First hole band in a continuum model of twisted bilayer WSe₂ at 4.5°

Take a moiré period of 4.2 nm and a mass of 0.43 mₑ, rounded so that a wave p = (h, j), in reciprocal vectors 60° apart, costs 264|p|² = 264(h² + hj + j²) meV. Summing over g = (1, 0), (−1, 1), (0, −1), and with illustrative couplings, one valley's holes see −16 Σ cos(g·r + 108°) in layer 1 and −16 Σ cos(g·r − 108°) in layer 2. Tunnelling out of layer 2 multiplies by −6 Σ exp(iq·r), over q = (−1/3, −1/3), (2/3, −1/3), (−1/3, 2/3). Bloch vector k has p = k + G + K in layer 1 and k + G − K in layer 2, with K = (1/3, 1/3). G is any reciprocal vector. With bands E₁(k) ≤ E₂(k) ≤ …, bound the first one's width W and the gap Δ = min E₂ − max E₁, and test whether the band is topological.

Bounds not marked as approximate are rounded outwards (lower ones down, upper ones up), scaled squared distances up and margins down. Percentages and bounds on W and Δ come from the printed numbers.

The potential is at least −47 and the tunnelling at most 18 in norm, so H ≥ 264|p|² − 65. Using that on the waves beyond a cutoff, in the Schur complement, gives a lower matrix to set against Ritz's. At Γ and ±K, combine each wave with its turns by 120°, which takes (1, 0) to (−1, 1), and by 240°, weighted by 1, ωᵐ and ω²ᵐ, with ω = exp(2πi/3). H conserves this rotation index m, and the waves with |p|² ≤ 1/3 give these small matrices:

k | m | layer: diagonal entry | size of coupling | lowest level ≤ | with more waves
Γ | 0 | 1: 88 − 16 cos 108° ≈ 92.94; 2: 88 − 16 cos 108° ≈ 92.94 | 12 | 81.0 | [80.7, 80.8]
Γ | 1 | 1: 88 − 16 cos 228° ≈ 98.71; 2: 88 − 16 cos 228° ≈ 98.71 | 6 | 92.8 | [91.3, 91.4]
Γ | 2 | 1: 88 − 16 cos 348° ≈ 72.35; 2: 88 − 16 cos 348° ≈ 72.35 | 6 | 66.4 | [65.7, 65.8]
K | 0 | 1: 88 − 16 cos 108° ≈ 92.94; 2: 0 | 6√3 | −1.1 | [−2.7, −2.6]
K | 1 | 1: 88 − 16 cos 348° ≈ 72.35 | – | 72.4 | [70.8, 70.9]
K | 2 | 1: 88 − 16 cos 228° ≈ 98.71 | – | 98.8 | [97.5, 97.6]

Inversion with the layers swapped gives −K the levels of K, with the same m. In the whole zone |k| ≤ 1/√3, and one lower matrix serves for all levels below 78 if the omitted waves lie higher:

waves | omitted waves at least | upper − lower for E₁ and E₂ at the corners
24 | 264(√(13/3) − 1/√3)² − 65 ≈ 532 | up to about 0.10
42 | 264(√(19/3) − 1/√3)² − 65 ≈ 928 | up to about 0.00031

The symmetry k → −k, the rotations and a mirror with complex conjugation leave 1/12 of the zone, a triangle with corners Γ = (0, 0), M = (1/2, 0) and K = (1/3, 1/3). Cut it into cells, and let μ ≤ E₁ be the lower matrix's least eigenvalue. For any point c, μ − 264|k − c|² is concave in k, so its least value at the corners bounds the whole cell. With rounded entries, four triangles give E₁ ≥ −3.1:

corners | μ there | c | 264 × squared distance to c | least difference
Γ, M, (1/6, 1/6) | 65.7, 14.1, 18.5 | (0.37, 0.07) | 44.3, 3.4, 8.2 | 10.3
(1/6, 1/6), (1/3, 1/12), K | 18.5, 12.8, −2.7 | (0.33, 0.33) | 21.2, 15.9, 0.1 | −3.1
(1/3, 1/12), (5/12, 1/6), K | 12.8, 2.6, −2.7 | (0.33, 0.33) | 15.9, 5.3, 0.1 | −3.1
(1/3, 1/12), M, (5/12, 1/6) | 12.8, 14.1, 2.6 | (5/12, 1/6) | 5.5, 5.5, 0 | 2.6

From above, freeze each cell's lowest state at its centre. Its energy is convex in k, so the corners prove E₁ ≤ 76.0:

corners | frozen state's energy there
Γ, (1/4, 0), (1/12, 1/12) | 76.0, 32.6, 45.7
(1/12, 1/12), (1/4, 0), (1/6, 1/6) | 44.5, 33.3, 19.3
(1/6, 1/6), M, K | 18.9, 18.5, −2.1
(1/4, 0), M, (1/6, 1/6) | 32.5, 16.7, 20.6

E₂ is bounded from below like E₁, after adding to the lower matrix a large multiple of the projector on the centre's lowest state, which has rank one. Conversely, E₁ ≤ −2.605 at K, E₁ ≥ 65.771 at Γ and E₂ ≤ 24.959 at M, so Δ ≤ −40.812 and W ≥ 68.376. The slack is the distance to that, as a share of it. Now bisect the worst cell repeatedly, each half keeping its parent's bound if that is better. Here the corner values and distances aren't rounded.

triangles, at most | min E₁ ≥ | max E₁ ≤ | min E₂ ≥ | W ≤ | slack | time
4 | −2.7 | 76.0 | 21.5 | 78.7 | 15% | 75 ms
16 | −2.623 | 65.781 | 24.796 | 68.404 | 0.041% | 0.3 s
64 | −2.623 | 65.781 | 24.958 | 68.404 | 0.041% | 0.7 s

So 68.376 ≤ W ≤ 68.404 and −40.823 ≤ Δ ≤ −40.812 meV. The bands overlap in energy, so these bounds don't show that band 1 is separate, or decide its Chern number.

As the tunnelling varies from its 6 meV, these are the lowest state's m and the least margin by which it lies below the next:

tunnelling | Γ | K | −K
2 | 2, by 3.5 | 0, by 72 | 0, by 72
5 | 2, by 8.8 | 0, by 73 | 0, by 73
12 | 2, by 8.4 | 0, by 75 | 0, by 75
30 | 0, by 10 | 0, by 87 | 0, by 87

So bands 1 and 2 touch at Γ between 12 and 30.